Lower bounds from smaller clusters, for an exciton on a neutral donor with hole mass 5 and electron masses 2 and 1 in a plane

Four point charges move in a continuous plane, with H = Σ pᵢ²/2mᵢ + Σᵢ<ⱼ qᵢqⱼ/rᵢⱼ and ħ = 1. Particles 1 to 4 have charges +1, +1, −1, −1 and masses ∞, 5, 2, 1. E is the bottom of the spectrum. Labels such as 13 name groups of particles. Bound E by splitting H.

Bounds are rounded outwards (lower ones down, upper ones up). Gaps, and percentages of them, come from the printed numbers.

If H is split into pieces, E is at least the sum of their ground energies. An attraction −g/r with kinetic energy νk²/2, where the momentum k is conjugate to the separation, has the ground energy −2g²/ν. An isolated pair has ν = 1/mᵢ + 1/mⱼ:
attracting pairs | g | ν | energy alone
13 | 1 | 0.5 | −4
14 | 1 | 1 | −2
23 | 1 | 0.7 | −20/7
24 | 1 | 1.2 | −5/3

Drop the repulsions (12, 34) and divide each particle's kinetic energy equally among its attractions. Rounded down, the pairs get ν₁₃ = 0.25; ν₁₄ = 0.5; ν₂₃ = 0.35; ν₂₄ = 0.6, so E ≥ −2[1/0.25 + 1/0.5 + 1/0.35 + 1/0.6] ≥ −21.048. Better, particle 2 gives all to 23; 3 gives 0.7 to 13 and 0.3 to 23; 4 gives 0.5 to 14 and 0.5 to 24. Then ν₁₃ = ν₂₃ = 0.35; ν₁₄ = ν₂₄ = 0.5, and E ≥ −2[2 × 1/0.35 + 2 × 1/0.5] ≥ −19.429.

Any combination Σcₙpₙ with cⱼ − cᵢ = 1 (and c₁ = 0) is conjugate to the separation of i and j. A semidefinite program picks
k₁₃ = 0.272p₂ + p₃ + 0.1p₄, ν₁₃ = 0.384
k₁₄ = 0.125p₂ + 0.04p₃ + p₄, ν₁₄ = 0.61
k₂₃ = −0.511p₂ + 0.489p₃ − 0.145p₄, ν₂₃ = 0.468
k₂₄ = −0.245p₂ − 0.059p₃ + 0.755p₄, ν₂₄ = 0.657
To three decimals, Σνk² is 0.2p₂² + 0.499p₃² + 0.998p₄² + 0.001p₃·p₄, and twice the kinetic energy is 0.2p₂² + 0.5p₃² + p₄². Unrounded, the latter minus the former is positive semidefinite. So E ≥ −2[1/0.384 + 1/0.61 + 1/0.468 + 1/0.657] ≥ −15.805.

A triple can also keep part of a repulsion. Each takes a positive part of the kinetic form, which fixes its three ν (rounded here, with their shares of the isolated values; the rest of each is spent in triples that lack that pair). Its energy is at least inf (hφ)/φ for its Hamiltonian h and any φ > 0 (Barta). Here log φ is a polynomial of 255 terms in compactified distances, and Bernstein expansions verify the infimum. With optimized shares:
134: potential −0.41/r₁₃ − 0.6/r₁₄ + 0.6/r₃₄, with ν₁₃ = 0.1763 (35%), ν₁₄ = 0.3639 (36%), ν₃₄ = 0.3655 (24%). Its pair 14 alone would have −1.979, and the triple is above −2.0060.
234: potential −0.27/r₂₃ − 0.49/r₂₄ + 0.4/r₃₄, with ν₂₃ = 0.1525 (22%), ν₂₄ = 0.3937 (33%), ν₃₄ = 0.1290 (8.6%). Its pair 24 alone would have −1.220, and the triple is above −1.2435.
123: potential −0.59/r₁₃ − 0.73/r₂₃ + 0.75/r₁₂, with ν₁₃ = 0.3108 (62%), ν₂₃ = 0.4671 (67%), ν₁₂ = 0.0439 (22%). Its pair 23 alone would have −2.282, and the triple is above −2.6743.
124: potential −0.4/r₁₄ − 0.51/r₂₄ + 0.25/r₁₂, with ν₁₄ = 0.4897 (49%), ν₂₄ = 0.5854 (49%), ν₁₂ = 0.0175 (8.8%). Its pair 24 alone would have −0.8886, and the triple is above −1.4966, by a smaller φ of 71 terms.
So E ≥ −2.0060 − 1.2435 − 2.6743 − 1.4966 ≥ −7.421.

From above, 200 correlated Gaussians give E ≤ −6.118, in ball arithmetic. Relative to that energy:
pieces | E ≥ | gap | seconds
pairs, equal shares | −21.048 | 244% | –
pairs, tuned shares | −19.429 | 218% | –
pairs, mixed momenta | −15.805 | 158% | 0.04
triples | −7.421 | 21% | 230
Thus −7.421 ≤ E ≤ −6.118, from the row for triples. Triples close 87% of the gap that pairs leave.

The rest is uncertified. The triples' own trial energies add up to −7.224, so up to about 15% of their gap comes from bounding them, and the rest from the splitting. With the repulsions dropped, the best triples would give about −14.8. In the Gaussian state the repulsion is 2.53 (12) and 2.25 (34), or 49% of the pairs' gap of 9.687. Each triple's mean in that state exceeds its bound. The last column is the loss, relative to |E|, of the best splitting without that triple and its copies.
triple | mean | excess, over all copies | loss without it
134 | −1.5895 | 0.4165 | 14%
234 | −0.8388 | 0.4047 | 9.5%
123 | −2.4800 | 0.1943 | 41%
124 | −1.2101 | 0.2865 | 6.2%

The relaxations' optimal ⟨1/r⟩, beside the Gaussian state's:
pairs | coupling | pairs' optimum | triples' optimum | Gaussians
12 | +1 | dropped | 2.3 | 2.53
13 | −1 | 10.4 | 6.4 | 6.91
14 | −1 | 6.56 | 3.7 | 3.03
23 | −1 | 8.55 | 4.4 | 3.88
24 | −1 | 6.09 | 3.7 | 3.19
34 | +1 | dropped | 1.4 | 2.25